Barta bounds for the 8iφ level of NHe⁸⁺ at R = 3

An electron in ℝ³ has H = −½Δ − 7/r_A − 2/r_B in atomic units, with A and B fixed 3 apart. With ξ = (r_A+r_B)/3 and η = (r_B−r_A)/3, 8iφ is ρ³e^(3iφ)f(ξ)g(η), in cylindrical ρ and φ, where f has one node and g has 3 nodes. We enclose its energy E without any integral.

Bounds are rounded outwards (lower ones down, upper ones up). Gaps come from the printed bounds.

For E = −(2/9)p², 2r_Ar_B(H−E) acts on fg as the sum of
X = −(ξ²−1)∂² − 8ξ∂ + p²(ξ²−1) − 27ξ and Y = −(1−η²)∂² + 8η∂ + p²(1−η²) − 15η.
X's second eigenvalue α and Y's fourth β grow with p and cancel at 8iφ, so α + β ≥ 0 at some p proves E ≥ −(2/9)p². Barta's inequality, applied between the nodes, keeps them within the ranges of Xf/f and Yg/g for trial functions with the right numbers of nodes. These ratios have poles unless Xf and Yg vanish at the nodes.

From below, take p = 1.7, t = (ξ−1)/(ξ+1) in [0,1), and f = (ξ+1)^(3.942) e^(−1.7ξ)h(t). Then Xf/f has the term (3.4×7.942 − 27)ξ ≥ 0.0028, and the rest is −29.1708 − 27.3654t − [t(1−t)²h″ + (4 − 0.916t − 9.884t²)h′]/h. Put h = (t−0.6111)exp(∫v dt) with v ≈ 1.3572, which makes Xf vanish at 0.6111. That makes the rest
−28.0541 − 14.3101t + 14.3843t² − 1.8420t³,
whose turning and end values are −28.0541 at t = 0, −31.8804 at 0.56 and −29.8219 at 1. Adding the ξ term's 0.0028, α ≥ −31.878.
Put g = (η+0.378)(η−0.177)(η−0.638)exp(∫v dη) with v = ℓ + (η+0.378)(η−0.177)(η−0.638)(0.001), where ℓ ≈ 1.0756 + 0.1326η − 0.0240η² has the least degree that makes Yg vanish at −0.378, 0.177 and 0.638. Then Yg/g = 2.89 − 15η − 2.89η² − (1−η²)(1.2894 + 0.2360η − 0.0321η² − 0.0043η³ + 0.0009η⁴ − (5×10⁻⁵)η⁵ + (1×10⁻⁶)η⁶) + 8η(1.0756 + 0.1324η − 0.0245η² + 0.001η³) − (−30.3097 − 6.6873η − 0.7684η² + 0.1459η³ − 0.006η⁴), the last bracket coming from differentiating the factor (η+0.378)(η−0.177)(η−0.638). That is
31.9103 + 0.0563η + 0.2595η² − 0.1014η³ − 0.0190η⁴ − 0.0043η⁵ + 0.0009η⁶ − (5×10⁻⁵)η⁷ + (1×10⁻⁶)η⁸,
whose turning and end values are 32.2011 at η = −1, 31.9073 at −0.10 and 32.1022 at 1. So β ≥ 31.907, α + β ≥ 0.029, and E ≥ −(2/9)(1.7)² ≥ −0.6423. Here and below, coefficients are shown rounded, but each step and value uses the exact ones.

From above, take p = 1.62, and f = (ξ+1)^(4.333) e^(−1.62ξ)h(t). Then Xf/f has the term (3.24×8.333 − 27)ξ ≤ −0.00108, and the rest is −31.371 − 31.774t − [t(1−t)²h″ + (4 + 0.186t − 10.666t²)h′]/h. Put h = (t−0.6443)exp(∫v dt) with v ≈ 1.888, which makes Xf vanish at 0.6443. That makes the rest
−32.716 − 19.905t + 23.495t² − 3.566t³,
whose turning and end values are −32.716 at t = 0, −37.252 at 0.47 and −32.691 at 1. Adding the ξ term's −0.00108, α ≤ −32.69.
Put g = (η+0.377)(η−0.176)(η−0.637)exp(∫v dη) with v = ℓ + (η+0.377)(η−0.176)(η−0.637)(0.001), where ℓ ≈ 1.071 + 0.093η + 0.006η² has the least degree that makes Yg vanish at −0.377, 0.176 and 0.637. Then Yg/g = 2.624 − 15η − 2.624η² − (1−η²)(1.240 + 0.210η + 0.024η² + 0.003η³ + 0.0002η⁴ + (1×10⁻⁵)η⁵ + (1×10⁻⁶)η⁶) + 8η(1.071 + 0.093η + 0.006η² + 0.001η³) − (−30.481 − 6.478η − 0.556η² − 0.035η³ − 0.006η⁴)
= 31.866 − 0.165η − 0.110η² + 0.287η³ + 0.037η⁴ + 0.003η⁵ + 0.0002η⁶ + (1×10⁻⁵)η⁷ + (1×10⁻⁶)η⁸,
whose turning and end values are 31.668 at η = −1, 31.899 at −0.33, 31.794 at 0.55 and 31.919 at 1. So β ≤ 31.92, α + β ≤ −0.77, and E ≤ −(2/9)(1.62)² ≤ −0.583.

At p = 1.7, α's floor −31.878 becomes −35.16 with the node 0.6111 at 0.6011 and −33.34 with the node 0.6111 at 0.6211. At p = 1.7, β's floor 31.907 becomes 26.73 with the node −0.378 at −0.428, 8.91 with the node −0.378 at −0.328, 6.15 with the node 0.177 at 0.127, 16.64 with the node 0.177 at 0.227, 1.14 with the node 0.638 at 0.588, 14.37 with the node 0.638 at 0.688 and 31.907 without the coefficient 0.001. Without (ξ+1)^(3.942), Xf/f would fall like −13.4ξ and give no bound.

Tuning p, the nodes and the polynomials in the two exponents, of the listed degrees in t and η, gives these bounds on E. It starts from a fit to the finite-difference results below. The slack is how far the floors lie under α and β at the true p.
degrees | lower | upper | gap/(−E) | slack under α, β | time
1, 3 | −0.641 | −0.594 | 7.4% | 0.3, 0.003 | 0.1 s
1, 4 | −0.641 | −0.594 | 7.4% | 0.3, 3×10⁻⁵ | 0.2 s
2, 5 | −0.6383 | −0.6354 | 0.45% | 0.06, 8×10⁻⁶ | 0.2 s
2, 6 | −0.6383 | −0.6354 | 0.45% | 0.06, <10⁻⁶ | 0.2 s
3, 7 | −0.63760 | −0.63700 | 0.094% | 0.003, <10⁻⁶ | 0.2 s
4, 9 | −0.637566 | −0.637529 | 0.0058% | 0.001, <10⁻⁶ | 0.2 s
5, 11 | −0.6375539 | −0.6375452 | 0.0014% | 7×10⁻⁵, <10⁻⁶ | 0.5 s

Finite differences, uncertified, give E ≈ −0.637553 and α = −β ≈ −31.99, with f vanishing at t ≈ 0.613 and g vanishing at η ≈ −0.378, 0.177 and 0.638.